Bounds on the magnetization curve of the spin-1/2 Heisenberg antiferromagnet on a modulated square lattice, J = (1/2, 3/4, 1, 3/4)

Spins 1/2 sit on an infinite square lattice with a periodic pattern of couplings. Its 2D cell has eight sites (A1 to A4, B1, B2, C, D), and B2(−1,0) is B2 shifted by (−1,0) cells. Each cell's 16 bonds form four symmetry classes:
class 1, J₁ = 1/2: A1–B1, A2–B2(−1,0), A3–B2, A4–B1 (making three-site paths)
class 2, J₂ = 3/4: A1–C(−1,−1), A2–C, A3–C, A4–C(0,−1) (making four-arm stars)
class 3, J₃ = 1: A1–D, A2–D(0,1), A3–D(1,1), A4–D (making four-arm stars)
class 4, J₄ = 3/4: A1–B2(−1,0), A2–B1, A3–B1, A4–B2 (making three-site paths)
H = Σ J Sᵢ·Sⱼ − h Σ Sᶻᵢ counts each bond once, with ħ = 1. Bound the ground-state energy per site e at every h ≥ 0, and the field h* at which all spins become polarized.

Decimal bounds and ranges are rounded outwards (lower ends down, upper ends up). Gaps come from the rounded bounds.

Let c₁, c₂, c₃, c₄ be the mean of ⟨S·S⟩ over each class, and m that of ⟨Sᶻ⟩, which by site letter is m = (1/2)m(A) + (1/4)m(B) + (1/8)m(C) + (1/8)m(D). Then e = (1/4)c₁ + (3/8)c₂ + (1/2)c₃ + (3/8)c₄ − hm. A piece with total spin T has Tᶻ ≤ T, so any rising line under its levels, plotted against T, is an operator inequality in Tᶻ. Averaged over the piece's symmetry copies, it holds for these means in any state. S₁, S₂, … are a piece's spins as listed, and a sum of spins shares its letter with its quantum number.

The bond A1–B1 has levels −3/4, 1/4 at T = 0, 1, so c₁ ≥ max[−3/4, m(A) + m(B) − 3/4].
The bond A1–C(−1,−1) likewise gives c₂ ≥ max[−3/4, m(A) + m(C) − 3/4].
The bond A1–D likewise gives c₃ ≥ max[−3/4, m(A) + m(D) − 3/4].
The bond A1–B2(−1,0) likewise gives c₄ ≥ max[−3/4, m(A) + m(B) − 3/4].
(a) On the four-arm star {D, A1, A4, A2(0,−1), A3(−1,−1)}, K = S₂+S₃+S₄+S₅ and T = S₁+K give S₁·K = (1/2)T(T+1) − (1/2)K(K+1) − 3/8. Its lowest level for each T is −1, −3/2, 1 at T = 1/2, 3/2, 5/2, and Tᶻ averages to 4m(A) + m(D). So
  4c₃ ≥ max[−3/2, 10m(A) + (5/2)m(D) − 21/4].
(b) On the square {A1, A4(−1,0), B2(−1,0), C(−1,−1)} (opposite corners first), K = S₁+S₂, L = S₃+S₄ and T = K+L give K·L = (1/2)T(T+1) − (1/2)L(L+1) − (1/2)K(K+1). Its lowest level for each T is −2, −1, 1 at T = 0, 1, 2, and Tᶻ averages to 2m(A) + m(B) + m(C). So
  2c₂ + 2c₄ ≥ max[−2, 2m(A) + m(B) + m(C) − 2, 4m(A) + 2m(B) + 2m(C) − 3].
(c) The square {A1, A4, B1, D} (opposite corners first) has the levels of (b), and Tᶻ averages to 2m(A) + m(B) + m(D). So
  2c₁ + 2c₃ ≥ max[−2, 2m(A) + m(B) + m(D) − 2, 4m(A) + 2m(B) + 2m(D) − 3].

Minimizing e under these, with c₁ ≤ 1/4, c₂ ≤ 1/4, c₃ ≤ 1/4, c₄ ≤ 1/4, |m(A)| ≤ 1/2, |m(B)| ≤ 1/2, |m(C)| ≤ 1/2 and |m(D)| ≤ 1/2, gives a broken line:
h | optimal c₁, c₂, c₃, c₄ | optimal m(A), m(B), m(C), m(D) | e ≥
0 to 1 | −5/8, −1/4, −3/8, −3/4 | −1/2, 1/2, 1/2, 1/2 | −23/32
1 to 4/3 | −3/16, −3/4, −3/8, −1/4 | 0, 1/2, −1/2, 3/8 | −39/64 − (7/64)h
4/3 to 3/2 | −1/8, −3/4, −3/8, −1/8 | 1/8, 1/2, −1/2, 1/4 | −35/64 − (5/32)h
3/2 to 2 | −1/8, −3/8, −3/8, −1/8 | 3/8, 1/4, 0, 0 | −13/32 − (1/4)h
2 to 3 | 1/8, −5/8, −3/8, 1/8 | 3/8, 1/2, −1/4, 0 | −11/32 − (9/32)h
3 to 7/2 | 1/8, 1/8, −3/8, 1/8 | 3/8, 1/2, 1/2, 0 | −1/16 − (3/8)h
above 7/2 | 1/4, 1/4, 1/4, 1/4 | 1/2, 1/2, 1/2, 1/2 | 3/8 − (1/2)h
As e is concave in h, and its slope is at least −1/2, only the corners need proof, each by a positive combination of the inequalities. For example:
  h = 0: e = (1/4)c₃ + (3/8)(c₂ + c₄) + (1/4)(c₁ + c₃) ≥ −3/32 − 3/8 − 1/4 = −23/32
  h = 3/2: e = (1/8)(c₁ − m(A) − m(B)) + (1/8)(c₃ − m(A) − m(D)) + (1/4)c₃ + (3/16)(2c₂ + 2c₄ − 2m(A) − m(B) − m(C)) + (1/16)(2c₁ + 2c₃ − 2m(A) − m(B) − m(D)) ≥ −3/32 − 3/32 − 3/32 − 3/8 − 1/8 = −25/32
  h = 7/2: e = (1/4)(−m(B)) + (1/16)(−m(C)) + (1/4)(c₁ − m(A) − m(B)) + (3/8)(c₂ − m(A) − m(C)) + (1/3)(c₃ − m(A) − m(D)) + (3/8)(c₄ − m(A) − m(B)) + (1/48)(8c₃ − 20m(A) − 5m(D)) ≥ −1/8 − 1/32 − 3/16 − 9/32 − 1/4 − 9/32 − 7/32 = −11/8

Trial states give upper bounds. In the cone state the spins have azimuth 0° at A1, 0° at A2, 0° at A3, 0° at A4, 180° at B1, 180° at B2, 180° at C, 180° at D in every cell, and one polar angle θ. So e ≤ −(3/8) sin²θ + (3/8) cos²θ − (1/2)h cos θ, which is least at cos θ = (1/3)h, up to 1.
State 1 has A1, A2, A3 and A4 down and the rest up: c₁ = −1/4, c₂ = −1/4, c₃ = −1/4, c₄ = −1/4 and m = 0, so e ≤ −3/8.
State 2 has all spins up: c₁ = 1/4, c₂ = 1/4, c₃ = 1/4, c₄ = 1/4 and m = 1/2, so e ≤ 3/8 − (1/2)h.

The pieces are added one at a time below. Gaps are relative to 0.375, the size of the trial energy at h = 0. The last column is what the inequalities allow once e is at most the trial energy, before that is rounded.
h | e ≥ from bonds | with (a) | with (b) | with (c) | e ≤ | gap | m over its saturated value
0 | −1.125 | −0.938 | −0.750 | −0.719 | −0.375 (state 1) | 92% | ≤ 0.54
0.5 | −1.125 | −0.961 | −0.774 | −0.719 | −0.395 (cone) | 86% | ≤ 0.64
1 | −1.125 | −0.985 | −0.797 | −0.719 | −0.458 (cone) | 70% | ≤ 0.73
1.5 | −1.125 | −1.008 | −0.821 | −0.782 | −0.562 (cone) | 59% | ≤ 0.82
2 | −1.125 | −1.032 | −0.907 | −0.907 | −0.708 (cone) | 53% | ≤ 0.89
2.5 | −1.125 | −1.055 | −1.047 | −1.047 | −0.895 (cone) | 41% | 0.24 to 0.96
3 | −1.250 | −1.188 | −1.188 | −1.188 | −1.125 (state 2) | 17% | 0.45 to 1.00

Above h = 7/2 the lower bound equals the polarized state's energy, so h* ≤ 7/2. The cone is lower than that state up to h = 3. Small tilts εu, with u = −3, −3, −3, −3, 2, 2, 3, 5 on A1, A2, A3, A4, B1, B2, C, D, do better. As Σ(uᵢ − uⱼ)² is 100, 144, 256 and 100 by class, they change a cell's energy by ε²/2 times hΣSᵢuᵢ² − ΣJSᵢSⱼ(uᵢ − uⱼ)² = 39h − 489/4, which is negative for h < 163/52. So 3.134 ≤ h* ≤ 3.500.